Relaxation of a shock in a biased exclusion process with up to 2 particles a site

A particle hops from a site with a to a neighbour with b at rate u(a)v(b) times 25/26 to the right and 1/26 to the left, where u(1…2) = 1, 2 and v(0…1) = 4, 3. Detailed balance makes minus the generator similar to a symmetric H = Σhᵢ on the infinite chain. Bound Δ, the infimum of its positive spectrum over finite changes to the empty chain, the full chain and the kink that is empty on the left and full on the right.

All bounds are rounded outwards (lower ones down, upper ones up). The percentage width comes from the printed bounds, as does the percentage after “at least”, which is rounded down.

By occupations, minus the generator has these nonzero blocks on one bond:
01 10: [[2,−2], [−50,50]]/13, eigenvalues 0, 4
02 11 20: [[8,−8,0], [−75,78,−3], [0,−200,200]]/26, characteristic polynomial x(169x² − 1859x + 4156), eigenvalues 0, 3.12, 7.88
12 21: [[3,−3], [−75,75]]/13, eigenvalues 0, 6
The largest eigenvalue of any block is at most 79/10. The slowest blocks on two bonds are
001 010 100: [[2,−2,0], [−50,52,−2], [0,−50,50]]/13, eigenvalues 0, 42/13, 62/13
002 011 020 101 110 200: [[8,−8,0,0,0,0], [−75,82,−3,−4,0,0], [0,−200,208,0,−8,0], [0,−100,0,104,−4,0], [0,0,−75,−100,178,−3], [0,0,0,0,−200,200]]/26, eigenvalues 0, 2.75, 4.32, 6.11, 7.91, …
012 021 102 111 120 201 210: [[10,−6,−4,0,0,0,0], [−150,158,0,−8,0,0,0], [−100,0,108,−8,0,0,0], [0,−75,−75,156,−3,−3,0], [0,0,0,−200,206,0,−6], [0,0,0,−200,0,204,−4], [0,0,0,0,−150,−100,250]]/26, eigenvalues 0, 3.79, 5.17, 6.63, 7.81, …
022 112 121 202 211 220: [[8,−8,0,0,0,0], [−75,84,−6,−3,0,0], [0,−150,156,0,−6,0], [0,−200,0,208,−8,0], [0,0,−150,−75,228,−3], [0,0,0,0,−200,200]]/26, eigenvalues 0, 2.90, 5.94, 7.17, 7.97, …
122 212 221: [[3,−3,0], [−75,78,−3], [0,−75,75]]/13, eigenvalues 0, 63/13, 93/13

Upper bounds. A lone particle or hole has the band w(1 − (5/13)cos k), with w = 4 or 6, so Δ ≤ 32/13. A kink's sector has exactly one zero mode, so by min–max the second level of any truncation is at least Δ. The configurations …0022…, …001122…, …0010122…, …002022…, …0012122… give [[8,−8,0,0,0], [−75,88,−4,−3,−6], [0,−100,114,0,0], [0,−200,0,216,0], [0,−150,0,0,166]]/26, whose lowest level is about 0.00469 and whose second is at most 2.83. A droplet, a few particles in the empty chain or holes in the full one, has no zero mode, so its first level counts. It is taken up to translation, at k = 0. Keeping more and more configurations:
sector of | configurations kept | Δ ≤ | seconds, including any abandoned larger truncations
…0022… | 5, 19, 147 | 2.83, 2.492, 2.4343 | 0.7
…00122… | 6, 22, 164 | 3.48, 2.83, 2.57 | 0.9
…00200… | 3, 5, 9, 15, 31 | 5.02, 4.82, 4.78, 4.78, 4.78 | 0.04
…002100… | 8, 19, 53, 134, 526 | 6.54, 6.47, 6.47, 6.47, 6.47 | 1
…22022… | 3, 5, 9, 15, 31 | 6.16, 6.07, 6.07, 6.07, 6.07 | 0.04
…220122… | 8, 19, 53, 134, 526 | 7.07, 7.05, 7.05, 7.05, 7.05 | 1

Lower bounds. Let εₘ be the least nonzero level of m consecutive terms with open ends. Terms more than 1 apart commute, so their products are ≥ 0, and ‖h‖ ≤ 7.9. Squaring the block and adding its translates, as Knabe did, then gives Δ ≥ (mεₘ − 7.9)/(m − 1). Gosset and Mozgunov's weights j(m + 1 − j) on the terms give (28/27)(ε₆ − 237/280) at m = 6. More flexibly, a semidefinite program makes Σᵢⱼhᵢhⱼ/(m − |i − j|) − γΣhᵢ/m + Y⊗1 − 1⊗Y ≥ 0 on the block, where Y acts on the excited states of m − 1 terms, within each class of strings that they connect. Over all translates Y cancels and only distant products are missing, so H² ≥ γH and Δ ≥ γ.
m | largest matrix | εₘ ≥ | particles in it | Knabe | Gosset–Mozgunov | unknowns in Y | γ | seconds
2 | 7 | 2.749 | 2 | none | none | 5 | 2.415 | 0.03
3 | 19 | 2.600 | 4 | none | 23/72 | 57 | 2.4255 | 0.07
4 | 51 | 2.512 | 4 | 0.716 | 1.10 | 513 | 2.4278 | 0.3
5 | 141 | 2.477 | 4 | 1.12 | 1.47 | 4355 | 2.4280 | 18
6 | 393 | 2.460 | 4 | 1.372 | 1.67 | – | not run | 0.5

What mattered at m = 4. Each version of that inequality is limited by a worst block state (uncertified), whose products at distance 0, 1, … add up to about the best γ, in units of its energy. With Y = 0 it has 9, 30, 56, 5% of its energy on successive terms, whereas Y forces equal shares.
version | % of its energy in the leading parts of h, by particles n on the bond | products by distance | γ
Y = 0 | n = 2: 57, n = 1: 38, n = 3: 5 | 3.593, −1.426, 0.002, ≈0 | 2.16
no products beyond distance 1 | n = 1: 56, n = 2: 41, n = 3: 3 | 3.713, −1.289 | 2.424
full | n = 1: 58, n = 2: 39, n = 3: 3 | 3.720, −1.294, 0.001, ≈0 | 2.4278

So 2.4280 ≤ Δ ≤ 2.4343, a width of 0.26% of the upper bound. The sector of …0022… therefore has a level at least 1.1% below the lone particle's and hole's bands.